The second electron miniband of a CdZnSe/ZnSe superlattice with five layers in 8.9 nm

At zero in-plane momentum, an electron's envelope u(z) has H = −(d/dz) p (d/dz) + V, with p = (38.1/m) meV nm² for a relative mass m. These model layers repeat without end:

layer | material | d (nm) | V (meV) | m
1 | ZnSe | 1.2 | 250 | 0.16
2 | Cd0.3Zn0.7Se | 3 | 0 | 0.14
3 | ZnSe | 1.5 | 250 | 0.16
4 | Cd0.3Zn0.7Se | 2 | 0 | 0.14
5 | Cd0.15Zn0.85Se | 1.2 | 120 | 0.15

Enclose miniband 2 for all Bloch vectors, in meV.

All bounds are rounded outwards (lower ones down, upper ones up). Widths, gaps and percentages come from the printed bounds.

A free (Neumann) cut lets u jump, so it can only lower the levels. A hard (Dirichlet) one forces u = 0, and can only raise them. Neither leaves any dependence on the Bloch vector. Cutting all five interfaces leaves boxes with levels V + p(jπ/d)², from j = 0 if free and j = 1 if hard. Here p ≈ 238.13, 272.14, 238.13, 272.14, 254.0 and pπ²/d² ≈ 1632, 298.4, 1045, 671.5, 1741. Rounded outwards, the free levels start 0, 0, 120 and the hard ones 299, 672, 1194.

Cutting through the middles of layers 1 and 3 leaves two wells.

between layers | lowest free levels ≥ | lowest hard levels ≤
1 and 3 | 61.9, 275.0 | 143.5, 576.1
3 and 1 | 87.9, 290.0 | 159.5, 575.7

Sorted, these put miniband 2 in [87.9, 159.5] and miniband 3 above 275.0, which proves a gap between them.

Each level is certified by a count. A layer's solution with end values u and w gives ⟨H − E⟩ = a(u² + w²) − 2buw, where q = √(|E − V|/p), a = pq cot qd and b = pq/sin qd (hyperbolic if E < V). Adding these forms gives an exact Schur complement, a cyclic matrix in which neighbouring interfaces couple by −b (the last by +b if u is antiperiodic). So the levels below E number Σ ⌊qd/π⌋, over layers with E > V, plus that matrix's negative pivots (Wittrick–Williams).

By Floquet theory the bottom of miniband 2 is the second antiperiodic level. At E = 113.8, with p and q unrounded in the later columns:

layer | E − V | q | qd | a | b
1 | −136.2 | 0.7563 | 0.908 | 250.14 | 173.61
2 | 113.8 | 0.6467 | 1.940 | −68.09 | 188.70
3 | −136.2 | 0.7563 | 1.134 | 221.64 | 129.20
4 | 113.8 | 0.6467 | 1.293 | 50.13 | 182.98
5 | −6.2 | 0.1562 | 0.187 | 214.14 | 210.43

From the interface before layer 1, the diagonal is 464.28, 182.05, 153.55, 271.77, 264.27 and the corner entry 210.43. These rounded entries have pivots 464, 117, −150, 383, 0.30, of the same signs as the exact ones, so the count is 0 + 1 = 1 and the bottom is above 113.8.

The top of miniband 2 is the second periodic level. At E = 151.8:

layer | E − V | q | qd | a | b
1 | −98.2 | 0.6422 | 0.771 | 236.245 | 180.078
2 | 151.8 | 0.7469 | 2.241 | −160.952 | 259.262
3 | −98.2 | 0.6422 | 0.963 | 205.058 | 136.620
4 | 151.8 | 0.7469 | 1.494 | 15.698 | 203.857
5 | 31.8 | 0.3538 | 0.425 | 198.791 | 218.163

From the interface before layer 1, the diagonal is 435.036, 75.293, 44.106, 220.756, 214.489 and the corner entry −218.163. These rounded entries have pivots 435, 0.75, −89358, 221, −0.045, of the same signs as the exact ones, so the count is 0 + 2 = 2 and the top is below 151.8.

Bisecting on the same count gives the levels for each choice of cut:

cut at | bottom ≥ | top ≤ | excess over the last row's width | time
every interface | 0 | 672 | 1672% | –
every barrier | 87.9 | 159.5 | 89% | 0.3 s
middle of layer 1 only | 111.3 | 152.1 | 7.6% | 83 ms on average
middle of layer 2 only | 92 | 283 | 404% | –
middle of layer 3 only | 102.9 | 154.8 | 37% | –
middle of layer 4 only | 107 | 275 | 343% | –
middle of layer 5 only | 101.1 | 192.0 | 140% | –
no cut | 113.88 | 151.80 | – | 64 ms

The free cut in layer 3 loses about 11 at the bottom. Adding γu² just after it and subtracting γu² just before it changes nothing in the uncut crystal, but makes the bound 111.85 at γ = 110, 113.88 at γ = 210 and 110.90 at γ = 420 meV nm. These γ are chosen from the uncut crystal's edge state, as about half, once and twice its p(du/dz)/u ≈ 212 there.

With no cut, the bottom is also at most 113.89 and the top at least 151.79, so the width lies in [37.90, 37.92]. Miniband 1 ends in [91.82, 91.83], so the gap below lies in [22.05, 22.07]. Miniband 3 starts in [283.11, 283.12], so the gap above lies in [131.31, 131.33].